Bounds on the spin states of a ligand-bridged ring of ions of spin 1, 1/2 and 1/2

The cluster has seven orbitals and 10 electrons, with model parameters in eV:
- ion A: orbitals d₁ and d₂ at ε = −1.4; U = 4, J = 0.8
- ligands L, M and P: orbital p at ε = −4; U = 4
- ions B and C: orbital d₁ at ε = 1; U = 4
Each atom has Σ εᵢnᵢ + U Σ nᵢ↑nᵢ↓, plus Kanamori's (U − 5J/2)nᵢnⱼ − 2J Sᵢ·Sⱼ + J(c†ᵢ↑c†ᵢ↓cⱼ↓cⱼ↑ + h.c.) for each pair of its orbitals. The hopping −t Σσ (c†ᵢσ cⱼσ + h.c.) has t = 1.5 for A(d₁)–L(p), B(d₁)–L(p), B(d₁)–M(p), C(d₁)–M(p), C(d₁)–P(p) and A(d₁)–P(p); t = −0.3 for L(p)–M(p), M(p)–P(p) and P(p)–L(p).

E(S) is this finite model's lowest energy with total spin S, measured from −11.2 eV, the rounded minimum without hopping. Which spin is lowest, and how much of the Hilbert space does a proof need?

Bounds are rounded outwards (lower ones down, upper ones up, after a tiny safety margin that can shift even round values). Unless stated otherwise, differences and percentages come from the printed numbers.

Write n(s) for an atom with n electrons and spin s. The atomic multiplets used below are
- A: 1(1/2) at −1.4; 2(1) at −1.2; 2(0) at 0.4; 3(1/2) at 3.8
- L, M and P: 1(1/2) at −4; 2(0) at −4
- B and C: 0(0) at 0; 1(1/2) at 1; 2(0) at 6

Sort the states of spin S into classes by the multiplet on each atom, merging classes that differ by a symmetry of the bond pattern. If a state's parts have lengths xₖ, then ⟨H⟩ ≥ Σ fₖxₖ² − 2Σ τₖₗxₖxₗ, where fₖ is class k's atomic energy and τₖₗ, for l < k, is the norm of the hopping between two classes. So this comparison matrix's lowest eigenvalue bounds E(S) from below. H also conserves the parity of the electron count in each of {A(d₁), L(p), B(d₁), M(p), C(d₁), P(p)} and A(d₂), so each parity sector can have its own matrix, and E(S) is at least the least of their bounds. Numerically a lowest state lies in (odd, odd) for S = 0, 1 and 2. There the matrix has 34 classes for S = 0, 34 classes for S = 1 and 12 classes for S = 2, of which the table lists the main ones. Hopping within a class lowers f by the amount shown.

class | A L B M C P | f | τ to earlier rows, S = 0 | τ to earlier rows, S = 1 | τ to earlier rows, S = 2 | x² at the bound, S = 1 | true weight
1 | 2(1) 2(0) 1(1/2) 2(0) 1(1/2) 2(0) | 0 | – | – | – | 0.359 | 0.583
2 | 2(0) 2(0) 1(1/2) 2(0) 1(1/2) 2(0) | 1.6 | – | – | no such state | 0.067 | <10⁻⁵
3 | 2(1) 2(0) 2(0) 2(0) 0(0) 2(0) | 4 | no such state | – | no such state | 0.025 | 0.028
4 | 3(1/2) 2(0) 1(1/2) 2(0) 0(0) 2(0) | 4 | – | – | no such state | 0.033 | 0.003
5 | 1(1/2) 2(0) 2(0) 2(0) 1(1/2) 2(0) | 4.8 | – | – | no such state | 0.019 | 0.009
6 | 2(1) 2(0) 1(1/2) 2(0) 2(0) 1(1/2) | 5 | 2.12 to 1, 1.84 to 5 | 2.12 to 1, 1.84 to 5 | 2.12 to 1 | 0.079 | 0.093
7 | 2(1) 2(0) 2(0) 1(1/2) 1(1/2) 2(0) | 5 | 2.12 to 1, 0.300 to 6 | 2.12 to 1, 2.12 to 3, 0.300 to 6 | 2.12 to 1, 0.300 to 6 | 0.088 | 0.130
8 | 2(1) 2(0) 2(0) 2(0) 1(1/2) 1(1/2) | 5 | 1.84 to 5, 0.300 to 6, 0.300 to 7 | 2.12 to 3, 1.84 to 5, 0.300 to 6, 0.300 to 7 | 0.300 to 6, 0.300 to 7 | 0.023 | 0.015
9 | 3(1/2) 2(0) 1(1/2) 1(1/2) 1(1/2) 2(0) | 5 | 2.60 to 4 | 2.60 to 4 | – | 0.015 | 0.0002
10 | 3(1/2) 2(0) 1(1/2) 2(0) 1(1/2) 1(1/2) | 5 | 2.12 to 1, 2.12 to 2, 2.12 to 4, 0.424 to 9, 0.300 within | 2.12 to 1, 2.12 to 2, 2.12 to 4, 0.424 to 9, 0.300 within | 2.12 to 1, 0.424 to 9, 0.300 within | 0.146 | 0.084
11 | 2(0) 2(0) 1(1/2) 2(0) 2(0) 1(1/2) | 6.6 | 2.12 to 2, 1.06 to 5 | 2.12 to 2, 1.06 to 5 | no such state | 0.014 | 0.0005
12 | 2(0) 2(0) 2(0) 1(1/2) 1(1/2) 2(0) | 6.6 | 2.12 to 2, 0.300 to 11 | 2.12 to 2, 0.300 to 11 | no such state | 0.011 | <10⁻⁵
13 | 3(1/2) 1(1/2) 2(0) 2(0) 1(1/2) 1(1/2) | 10 | 1.50 to 6, 1.50 to 8, 1.50 to 10, 1.50 to 11 | 1.50 to 6, 1.50 to 8, 1.50 to 10, 1.50 to 11 | 1.50 to 6, 1.50 to 8, 1.50 to 10 | 0.022 | 0.006
14 | 3(1/2) 2(0) 1(1/2) 1(1/2) 2(0) 1(1/2) | 10 | 1.50 to 7, 2.12 to 9, 1.50 to 10, 1.50 to 12, 0.300 to 13 | 1.50 to 7, 2.12 to 9, 1.50 to 10, 1.50 to 12, 0.300 to 13 | 1.50 to 7, 2.12 to 9, 1.50 to 10, 0.300 to 13 | 0.022 | 0.008
the rest | … | … | … | … | … | 0.077 | 0.040

With their entries unrounded, the whole matrices' lowest eigenvalues are at least −3.2464, −3.3944 and −2.3620. Next, keep all states below a cut in f. Alone they give an upper bound. Keeping their coupling to the rest, whose own block is replaced by floors from its comparison matrix, gives a lower bound. For S = 1 the cuts keep 2, 4, 45, 81 and 177 of 210 states. The last row is a verified diagonalization, and the others took 1.3 s in all.

method | E(0) | E(1) | E(2)
classes by charge alone | ≥ −3.9644 | ≥ −3.9449 | ≥ −2.4021
classes by multiplet | ≥ −3.8306 | ≥ −3.8700 | ≥ −2.4021
classes by multiplet and parity | ≥ −3.2464 | ≥ −3.3944 | ≥ −2.3620
cut at 1 eV | [−3.247, 0.001] | [−3.395, 0.001] | [−2.362, 0.001]
cut at 3 eV | [−3.247, 0.001] | [−3.395, 0.001] | [−2.362, 0.001]
cut at 6 eV | [−3.247, −2.133] | [−3.378, −2.140] | [−2.361, −2.017]
cut at 10 eV | [−3.072, −2.144] | [−3.011, −2.149] | [−2.361, −2.017]
cut at 16 eV | [−2.6385, −2.6172] | [−2.6432, −2.6218] | [−2.3104, −2.3103]
all states | [−2.63836, −2.63835] | [−2.64305, −2.64304] | [−2.31038, −2.31037]

For S = 1 the multiplet bound in the sector shown misses the last row's upper end by 0.75136 eV, or 28% of |E(1)|, which measures the gain from hopping. Making the true state's couplings between classes all negative accounts for 5% of the unrounded slack; that part is interference around loops of classes. The ground state is a triplet, and the singlet is 4.68 to 4.70 meV higher. Given its upper bound, the rows down to the cut at 16 eV already exclude the other spins shown.

With every hopping scaled, the bound by multiplet and parity and a numerical eigenvector give these brackets.

factor | E(0) | E(1) | E(2) | width/|E(1)|
0.25 | [−0.1729, −0.1703] | [−0.1742, −0.1703] | [−0.16859, −0.16845] | 2.3%
0.5 | [−0.726, −0.680] | [−0.746, −0.681] | [−0.6554, −0.6519] | 9.5%
1.5 | [−7.535, −5.520] | [−7.357, −5.524] | [−4.686, −4.512] | 33%
2 | [−12.754, −9.175] | [−11.802, −9.380] | [−7.344, −7.000] | 26%